Beyond T2 with three-electron density matrices: trans-diphosphene (HPPH) with P1–P2 at 2.9 Å, (8e, 8o)

The model geometry is planar C2h, with these bond lengths in Å: P1–P2 2.03; P1–H1, P2–H2 1.44. Angle: H1–P1–P2 94°. Dihedral: H1–P1–P2–H2 180°. From there P1–P2 is set to 2.9 Å, the pieces moving rigidly. H is the Coulomb Hamiltonian of 8 electrons in the 8 natural orbitals of a ¹Ag CASSCF/cc-pVDZ solution, with 12 inner orbitals (5 ag, 1 bg, 1 au, 5 bu) kept full. This finite model is defined by its integrals in double precision, and its lower bounds say nothing about the continuum.

Orbitals (C2h labels; main atomic weights):
1 (bu): mixed; P 3p 50%, H 1s 46%
2 (ag): σ(P–H); H 1s 49%, P 3p 48%
3 (ag): σ(P1–P2); P 3p 100%
4 (au): π(P1–P2); P 3p 100%
5 (bg): π*(P1–P2); P 3p 100%
6 (bu): σ*(P1–P2); P 3p 97%
7 (bu): σ*(P–H); H 1s 51%, P 3p 40%
8 (ag): σ*(P–H); H 1s 47%, P 3p 43%

The determinant Φ with occupations |22220000⟩ lies at −682.4612 hartree. E is H's lowest singlet eigenvalue, in millihartree (mEh) from there, and −E will be called the correlation energy. How much of the gap that the two-electron conditions leave do the four three-electron conditions close, and which of them matter?

Energy bounds are rounded outwards (lower ones down, upper ones up). The gaps and percentages that follow come from the printed numbers, except the last sentence's shares, which are rounded to add up to 100%.

⟨H⟩ is linear in the one- and two-electron density matrices (the moments), so its minimum under conditions that every state obeys is a lower bound, here certified in interval arithmetic. The minimizing moments are called the optimum. With annihilators a, occupations n = a†a and their total N, ⟨B†B⟩ ≥ 0 for any linear combination B of monomials aa (D), a†a† (Q) or a†a (G). For aaa (T1) or a†aa (T2), the three-electron terms cancel in ⟨B†B + BB†⟩ ≥ 0. The moments are spin-invariant, and obey the sum rules ⟨X(N − 8)⟩ = ⟨XS_z⟩ = 0 for X = 1 or a†a.

Full CI (480 ¹Ag functions) gives a state Ψ with the leading weights |22220000⟩ 0.629, |22202000⟩ 0.215, |22111100⟩ 0.053, |22020200⟩ 0.042, |22002200⟩ 0.030, |11220011⟩ 0.0075. Ψ proves E ≤ −164.5494 and is numerically exact, so a lower bound's gap to that is its own slack. With two-electron moments alone:
conditions | E ≥ | gap | gap over −E | seconds
DQG | −172.95 | 8.4006 | 5.1% | 0.2
DQG+T1 | −166.68 | 2.1306 | 1.3% | 0.3
DQG+T1+T2 | −165.183 | 0.6336 | 0.39% | 2.1

T1 and T2 each ask only that a sum of two squares be positive. With three-electron moments as further unknowns, each square can be held positive alone: ⟨B†B⟩ ≥ 0 for B of type aaa (D3) and a†a†a† (Q3), which add up to T1, and a†aa (E3) and a†a†a (F3), which add up to T2. The sum rules, now also with X = a†a†aa, tie the 56 electron triples to the 28 pairs. The unknowns grow from 334 to 4,418, and the new conditions are matrices of these sizes, by spatial symmetry.
operators | ag | bg | au | bu
D3, Q3, spin 1/2 | 47 | 37 | 37 | 47
D3, Q3, spin 3/2 | 13 | 15 | 15 | 13
E3, F3, spin 1/2 | 144 | 112 | 112 | 144
E3, F3, spin 3/2 | 60 | 52 | 52 | 60

Each line below adds some of them to DQG+T1+T2. An eigenvalue is the least value of a condition's mean square over B with coefficients of norm 1, and the last column has those below −10⁻⁵ of the conditions left out, at the optimum found. That optimum is uncertified. Its three-electron moments do not enter ⟨H⟩ and need not be unique, so one violated inequality can sometimes be mended at no cost, even where the whole condition cannot.
added | E ≥ | gap over −E | share of the DQG+T1+T2 gap closed | seconds | eigenvalues
D3 and Q3 | −165.183 | 0.39% | 0% | 46 | E3 −0.012, F3 −0.012
E3 | −164.6222 | 0.044% | 89% | 50 | D3 −0.00003, Q3 −0.00088, F3 −0.0013
F3 | −164.6255 | 0.046% | 88% | 51 | D3 −0.0013, Q3 −0.00004, E3 −0.0012
E3 and F3 | −164.5791 | 0.018% | 95% | 59 | D3 −0.00002, Q3 −0.00002
all four | −164.5788 | 0.018% | 95% | 64 | –

With D3 and Q3, the optimum violates F3, for example on orbitals 3 [σ(P1–P2)], 4 [π(P1–P2)], 5 [π*(P1–P2)] and 6 [σ*(P1–P2)]. Take B₁ = a†₅↑a†₆↑a₃↑, B₂ = a†₃↓a†₅↑a₆↓ and B₃ = a†₄↓a†₅↑a₅↓.
rounded mean of | Ψ | optimum
B₁†B₁ = n₃↑(1−n₅↑)(1−n₆↑) = n₃↑ − n₃↑n₅↑ − n₃↑n₆↑ + n₃↑n₅↑n₆↑ | 0.6462 | 0.6459
B₂†B₂ = (1−n₃↓)(1−n₅↑)n₆↓ | 0.0443 | 0.0520
B₃†B₃ = (1−n₄↓)(1−n₅↑)n₅↓ | 0.0128 | 0.0142
B₁†B₂ = −(1−n₅↑)a†₃↑a†₃↓a₆↓a₆↑ | 0.1679 | 0.1807
B₁†B₃ = (1−n₅↑)a†₃↑a†₄↓a₆↑a₅↓ | −0.0884 | −0.0966
B₂†B₃ = −(1−n₅↑)a†₄↓a†₆↓a₅↓a₃↓ | −0.0234 | −0.0231
For B = B₁ − 2B₂ + 3B₃, the last column gives ⟨B†B⟩ = 0.6459 + 4×0.0520 + 9×0.0142 − 4×0.1807 − 6×0.0966 + 12×0.0231 = −0.0435, against 0.0174 in Ψ. T2 lets this pass, because the optimum's ⟨BB†⟩ is about 1.3, which makes up for it. Imposing this 3×3 block alone gains next to nothing.

With E3, the optimum violates F3, for example on orbitals 1 [mixed], 2 [σ(P–H)], 3 [σ(P1–P2)], 4 [π(P1–P2)] and 6 [σ*(P1–P2)]. Take B₁ = a†₄↑a†₆↑a₃↓, B₂ = a†₃↑a†₄↑a₆↓ and B₃ = a†₁↑a†₂↑a₄↓.
rounded mean of | Ψ | optimum
B₁†B₁ = n₃↓(1−n₄↑)(1−n₆↑) = n₃↓ − n₃↓n₄↑ − n₃↓n₆↑ + n₃↓n₄↑n₆↑ | 0.22165 | 0.22140
B₂†B₂ = (1−n₃↑)(1−n₄↑)n₆↓ | 0.03111 | 0.03109
B₃†B₃ = (1−n₁↑)(1−n₂↑)n₄↓ | 0.00012 | 0.00006
B₁†B₂ = (1−n₄↑)a†₃↑a†₃↓a₆↓a₆↑ | −0.08270 | −0.08258
B₁†B₃ = a†₃↓a₆↑a₄↑a†₁↑a†₂↑a₄↓ = −a†₁↑a†₂↑a†₃↓a₆↑a₄↓a₄↑ | 0.00001 | −0.00010
B₂†B₃ = a†₆↓a₄↑a₃↑a†₁↑a†₂↑a₄↓ = a†₁↑a†₂↑a†₆↓a₄↓a₄↑a₃↑ | 0.00000 | −0.00040
For B = 2B₁ + 5B₂ + 7B₃, the last column gives ⟨B†B⟩ = 4×0.22140 + 25×0.03109 + 49×0.00006 − 20×0.08258 − 28×0.00010 − 70×0.00040 = −0.01661, against 0.01651 in Ψ. T2 lets this pass, because the optimum's ⟨BB†⟩ is about 26, which makes up for it. Imposing this 3×3 block alone gains next to nothing.

With F3, the optimum violates D3, for example on orbitals 3 [σ(P1–P2)], 4 [π(P1–P2)], 5 [π*(P1–P2)] and 7, 8 [σ*(P–H)]. Take B₁ = a₅↓a₄↑a₃↑ and B₂ = a₈↓a₈↑a₇↑.
rounded mean of | Ψ | optimum
B₁†B₁ = n₃↑n₄↑n₅↓ | 0.0007 | 0.0007
B₂†B₂ = n₇↑n₈↑n₈↓ | 0.0002 | 0.0002
B₁†B₂ = a†₃↑a†₄↑a†₅↓a₈↓a₈↑a₇↑ | 0.0000 | −0.0011
In the last column the cross term's size exceeds the Cauchy–Schwarz limit √(0.0007×0.0002) = 0.0004. For B = B₁ + B₂, ⟨B†B⟩ = 0.0007 + 0.0002 − 2×0.0011 = −0.0013, against 0.0009 in Ψ. T1 lets this pass, because the optimum's ⟨BB†⟩ is about 0.97, which makes up for it. Imposing this 2×2 block alone gains next to nothing.

The optima can be compared with Ψ. In this selection, n with no arrow counts both spins, and S is an orbital's spin.
rounded mean of | Ψ | all four | DQG+T1+T2 | DQG
n₁ | 1.974 | 1.974 | 1.974 | 1.970
n₂ | 1.972 | 1.972 | 1.972 | 1.969
n₃ | 1.793 | 1.793 | 1.790 | 1.801
n₄ | 1.438 | 1.438 | 1.454 | 1.495
n₅ | 0.562 | 0.562 | 0.546 | 0.505
n₆ | 0.208 | 0.208 | 0.210 | 0.199
n₇ | 0.027 | 0.028 | 0.028 | 0.030
n₈ | 0.026 | 0.026 | 0.026 | 0.029
a†₅↑a†₅↓a₄↓a₄↑ | −0.414 | −0.414 | −0.410 | −0.411
a†₆↑a†₆↓a₃↓a₃↑ | −0.251 | −0.251 | −0.252 | −0.261
a†₇↑a†₇↓a₂↓a₂↑ | −0.059 | −0.059 | −0.059 | −0.063
S₃·S₄ | −0.040 | −0.040 | −0.042 | −0.029
S₁·S₂ | −0.009 | −0.009 | −0.009 | −0.007

So −164.5788 ≤ E ≤ −164.5494. The three-electron conditions divide the gap by about 0.6336/0.0294 = 22, for 30 times the run time. What is left is the sum of the certificate's squares in Ψ. In the one found, before rounding, E3 holds 51%, F3 holds 47% and the others 2%.